The curvature of the energy in N for the spin-1/2 XXZ model on a graph of six sites and eight bonds

The bonds ⟨ij⟩ are 1–2, 2–3, 2–4, 2–5, 2–6, 3–6, 4–6, 5–6. H = Σ J [Δ SᵢᶻSⱼᶻ − SᵢˣSⱼˣ − SᵢʸSⱼʸ], in the sector whose total Sᶻ is N below its maximum. With E(N) the lowest eigenvalue, is G = E(N + 1) + E(N − 1) − 2E(N) positive?
  (a) N = 3; J = 4 on 1–2, 2–6 and 8 elsewhere; Δ = −1/2
  (b) N = 3; J = 4; Δ = −2

Bounds are rounded outwards (lower ones down, upper ones up). Percentages come from the rounded numbers as printed.

(a) Take N = 2. No off-diagonal element is positive, so by Perron–Frobenius some ground state is nonnegative and has every symmetry. Up to the site permutations (3 4 5) and (3 4), the amplitudes (with their weights) are ψ₁ on ↓↓↑↑↑↑ (1), ψ₂ on ↓↑↓↑↑↑ (3), ψ₃ on ↓↑↑↑↑↓ (1), ψ₄ on ↑↓↓↑↑↑ (3), ψ₅ on ↑↓↑↑↑↓ (1), ψ₆ on ↑↑↓↓↑↑ (3), ψ₇ on ↑↑↓↑↑↓ (3). The weight w counts the configurations that share an amplitude. H is symmetric for the squared norm Σ wψ², and ⟨H⟩ = Σ wψ(Hψ)/Σ wψ². On the amplitudes, H acts as
  (Hψ)₁ = −12ψ₂ − 2ψ₃
  (Hψ)₂ = −4ψ₁ − 2ψ₂ − 4ψ₃ − 2ψ₄
  (Hψ)₃ = −2ψ₁ − 12ψ₂ + ψ₃ − 2ψ₅
  (Hψ)₄ = −2ψ₂ + ψ₄ − 4ψ₅ − 8ψ₆ − 2ψ₇
  (Hψ)₅ = −2ψ₃ − 12ψ₄ + 6ψ₅ − 12ψ₇
  (Hψ)₆ = −8ψ₄ + ψ₆ − 8ψ₇
  (Hψ)₇ = −2ψ₄ − 4ψ₅ − 8ψ₆
For any positive ψ, the lowest level is a weighted average of the entry-by-entry ratios Hψ/ψ, as the overlap of ψ with that nonnegative ground state shows. So the least ratio is a lower bound (Barta), while ⟨H⟩ is an upper bound. ψ = (4, 4, 5, 8, 10, 8, 8) gives Hψ = (−58, −60, −71, −120, −142, −120, −120), with ratios −14.5, −15, −14.2, −15, −14.2, −15, −15. The least gives E(2) ≥ −15, and ⟨H⟩ = (−232 − 720 − 355 − 2880 − 1420 − 2880 − 2880)/(16 + 48 + 25 + 192 + 100 + 192 + 192) = −1263/85 ≤ −14.8588.

Take N = 3. The amplitudes (with their weights) are ψ₁ on ↓↓↓↑↑↑ (3), ψ₂ on ↓↓↑↑↑↓ (1), ψ₃ on ↓↑↓↓↑↑ (3), ψ₄ on ↓↑↓↑↑↓ (3), ψ₅ on ↑↓↓↓↑↑ (3), ψ₆ on ↑↓↓↑↑↓ (3), ψ₇ on ↑↑↓↓↓↑ (1), ψ₈ on ↑↑↓↓↑↓ (3). Now
  (Hψ)₁ = −4ψ₂ − 8ψ₃ − 2ψ₄
  (Hψ)₂ = −12ψ₁ + 5ψ₂ − 12ψ₄
  (Hψ)₃ = −8ψ₁ + 2ψ₃ − 8ψ₄ − 2ψ₅
  (Hψ)₄ = −2ψ₁ − 4ψ₂ − 8ψ₃ + ψ₄ − 2ψ₆
  (Hψ)₅ = −2ψ₃ + ψ₅ − 8ψ₆ − 4ψ₇ − 2ψ₈
  (Hψ)₆ = −2ψ₄ − 8ψ₅ + 2ψ₆ − 8ψ₈
  (Hψ)₇ = −12ψ₅ + 5ψ₇ − 12ψ₈
  (Hψ)₈ = −2ψ₅ − 8ψ₆ − 4ψ₇
ψ = (32, 39, 34, 34, 34, 34, 39, 32) gives Hψ = (−496, −597, −528, −526, −526, −528, −597, −496), with ratios of about −15.5, −15.31, −15.53, −15.47, −15.47, −15.53, −15.31, −15.5. The least gives E(3) ≥ −264/17 ≥ −15.5295, and ⟨H⟩ = (−47616 − 23283 − 53856 − 53652 − 53652 − 53856 − 23283 − 47616)/(3072 + 1521 + 3468 + 3468 + 3468 + 3468 + 1521 + 3072) ≤ −15.4746.

Take N = 4. The amplitudes (with their weights) are ψ₁ on ↓↓↓↓↑↑ (3), ψ₂ on ↓↓↓↑↑↓ (3), ψ₃ on ↓↑↓↓↓↑ (1), ψ₄ on ↓↑↓↓↑↓ (3), ψ₅ on ↑↓↓↓↓↑ (1), ψ₆ on ↑↓↓↓↑↓ (3), ψ₇ on ↑↑↓↓↓↓ (1). Now
  (Hψ)₁ = −8ψ₂ − 4ψ₃ − 2ψ₄
  (Hψ)₂ = −8ψ₁ + ψ₂ − 8ψ₄
  (Hψ)₃ = −12ψ₁ + 6ψ₃ − 12ψ₄ − 2ψ₅
  (Hψ)₄ = −2ψ₁ − 8ψ₂ − 4ψ₃ + ψ₄ − 2ψ₆
  (Hψ)₅ = −2ψ₃ + ψ₅ − 12ψ₆ − 2ψ₇
  (Hψ)₆ = −2ψ₄ − 4ψ₅ − 2ψ₆ − 4ψ₇
  (Hψ)₇ = −2ψ₅ − 12ψ₆
ψ = (8, 8, 10, 8, 5, 4, 4) gives Hψ = (−120, −120, −142, −120, −71, −60, −58), with ratios −15, −15, −14.2, −15, −14.2, −15, −14.5. The least gives E(4) ≥ −15, and ⟨H⟩ = (−2880 − 2880 − 1420 − 2880 − 355 − 720 − 232)/(192 + 192 + 100 + 192 + 25 + 48 + 16) = −1263/85 ≤ −14.8588.

Hence G ≥ −15 − 15 − 2·(−15.4746) = 0.9492 and G ≤ −14.8588 − 14.8588 − 2·(−15.5295) = 1.3414, a range of 32% of the uncertified numerical value 1.221. So G > 0, and at any chemical potential μ strictly between −0.4746 and 0.4746, E − μN is lower at N = 3 than at 2 or 4.

(b) Take N = 2. Up to the site permutations (3 4 5) and (3 4), the amplitudes (with their weights) are ψ₁ on ↓↓↑↑↑↑ (1), ψ₂ on ↓↑↓↑↑↑ (3), ψ₃ on ↓↑↑↑↑↓ (1), ψ₄ on ↑↓↓↑↑↑ (3), ψ₅ on ↑↓↑↑↑↓ (1), ψ₆ on ↑↑↓↓↑↑ (3), ψ₇ on ↑↑↓↑↑↓ (3). Now
  (Hψ)₁ = −6ψ₂ − 2ψ₃
  (Hψ)₂ = −2ψ₁ − 4ψ₂ − 2ψ₃ − 2ψ₄
  (Hψ)₃ = −2ψ₁ − 6ψ₂ + 4ψ₃ − 2ψ₅
  (Hψ)₄ = −2ψ₂ + 4ψ₄ − 2ψ₅ − 4ψ₆ − 2ψ₇
  (Hψ)₅ = −2ψ₃ − 6ψ₄ + 12ψ₅ − 6ψ₇
  (Hψ)₆ = −4ψ₄ − 4ψ₇
  (Hψ)₇ = −2ψ₄ − 2ψ₅ − 4ψ₆
ψ = (34, 37, 26, 16, 12, 16, 15) gives Hψ = (−274, −300, −210, −128, −94, −124, −120), with ratios of about −8.06, −8.11, −8.08, −8, −7.83, −7.75, −8. The least gives E(2) ≥ −300/37 ≥ −8.1082, and ⟨H⟩ = (−9316 − 33300 − 5460 − 6144 − 1128 − 5952 − 5400)/(1156 + 4107 + 676 + 768 + 144 + 768 + 675) = −1150/143 ≤ −8.0419.

Take N = 3. The amplitudes (with their weights) are ψ₁ on ↓↓↓↑↑↑ (3), ψ₂ on ↓↓↑↑↑↓ (1), ψ₃ on ↓↑↓↓↑↑ (3), ψ₄ on ↓↑↓↑↑↓ (3), ψ₅ on ↑↓↓↓↑↑ (3), ψ₆ on ↑↓↓↑↑↓ (3), ψ₇ on ↑↑↓↓↓↑ (1), ψ₈ on ↑↑↓↓↑↓ (3). Now
  (Hψ)₁ = −2ψ₂ − 4ψ₃ − 2ψ₄
  (Hψ)₂ = −6ψ₁ + 8ψ₂ − 6ψ₄
  (Hψ)₃ = −4ψ₁ + 4ψ₃ − 4ψ₄ − 2ψ₅
  (Hψ)₄ = −2ψ₁ − 2ψ₂ − 4ψ₃ + 4ψ₄ − 2ψ₆
  (Hψ)₅ = −2ψ₃ + 4ψ₅ − 4ψ₆ − 2ψ₇ − 2ψ₈
  (Hψ)₆ = −2ψ₄ − 4ψ₅ + 4ψ₆ − 4ψ₈
  (Hψ)₇ = −6ψ₅ + 8ψ₇ − 6ψ₈
  (Hψ)₈ = −2ψ₅ − 4ψ₆ − 2ψ₇
ψ = (32, 24, 27, 26, 26, 27, 24, 32) gives Hψ = (−208, −156, −176, −170, −170, −176, −156, −208), with ratios of about −6.5, −6.5, −6.52, −6.54, −6.54, −6.52, −6.5, −6.5. The least gives E(3) ≥ −85/13 ≥ −6.5385, and ⟨H⟩ = (−19968 − 3744 − 14256 − 13260 − 13260 − 14256 − 3744 − 19968)/(3072 + 576 + 2187 + 2028 + 2028 + 2187 + 576 + 3072) ≤ −6.5150.

Take N = 4. The amplitudes (with their weights) are ψ₁ on ↓↓↓↓↑↑ (3), ψ₂ on ↓↓↓↑↑↓ (3), ψ₃ on ↓↑↓↓↓↑ (1), ψ₄ on ↓↑↓↓↑↓ (3), ψ₅ on ↑↓↓↓↓↑ (1), ψ₆ on ↑↓↓↓↑↓ (3), ψ₇ on ↑↑↓↓↓↓ (1). Now
  (Hψ)₁ = −4ψ₂ − 2ψ₃ − 2ψ₄
  (Hψ)₂ = −4ψ₁ − 4ψ₄
  (Hψ)₃ = −6ψ₁ + 12ψ₃ − 6ψ₄ − 2ψ₅
  (Hψ)₄ = −2ψ₁ − 4ψ₂ − 2ψ₃ + 4ψ₄ − 2ψ₆
  (Hψ)₅ = −2ψ₃ + 4ψ₅ − 6ψ₆ − 2ψ₇
  (Hψ)₆ = −2ψ₄ − 2ψ₅ − 4ψ₆ − 2ψ₇
  (Hψ)₇ = −2ψ₅ − 6ψ₆
ψ = (15, 16, 12, 16, 26, 37, 34) gives Hψ = (−120, −124, −94, −128, −210, −300, −274), with ratios of about −8, −7.75, −7.83, −8, −8.08, −8.11, −8.06. The least gives E(4) ≥ −300/37 ≥ −8.1082, and ⟨H⟩ = (−5400 − 5952 − 1128 − 6144 − 5460 − 33300 − 9316)/(675 + 768 + 144 + 768 + 676 + 4107 + 1156) = −1150/143 ≤ −8.0419.

Hence G ≥ −8.1082 − 8.1082 − 2·(−6.515) = −3.1864 and G ≤ −8.0419 − 8.0419 − 2·(−6.5385) = −3.0068, a range of 5.9% of the numerical value −3.062. So G < 0, and N = 3 minimizes E − μN at no chemical potential μ.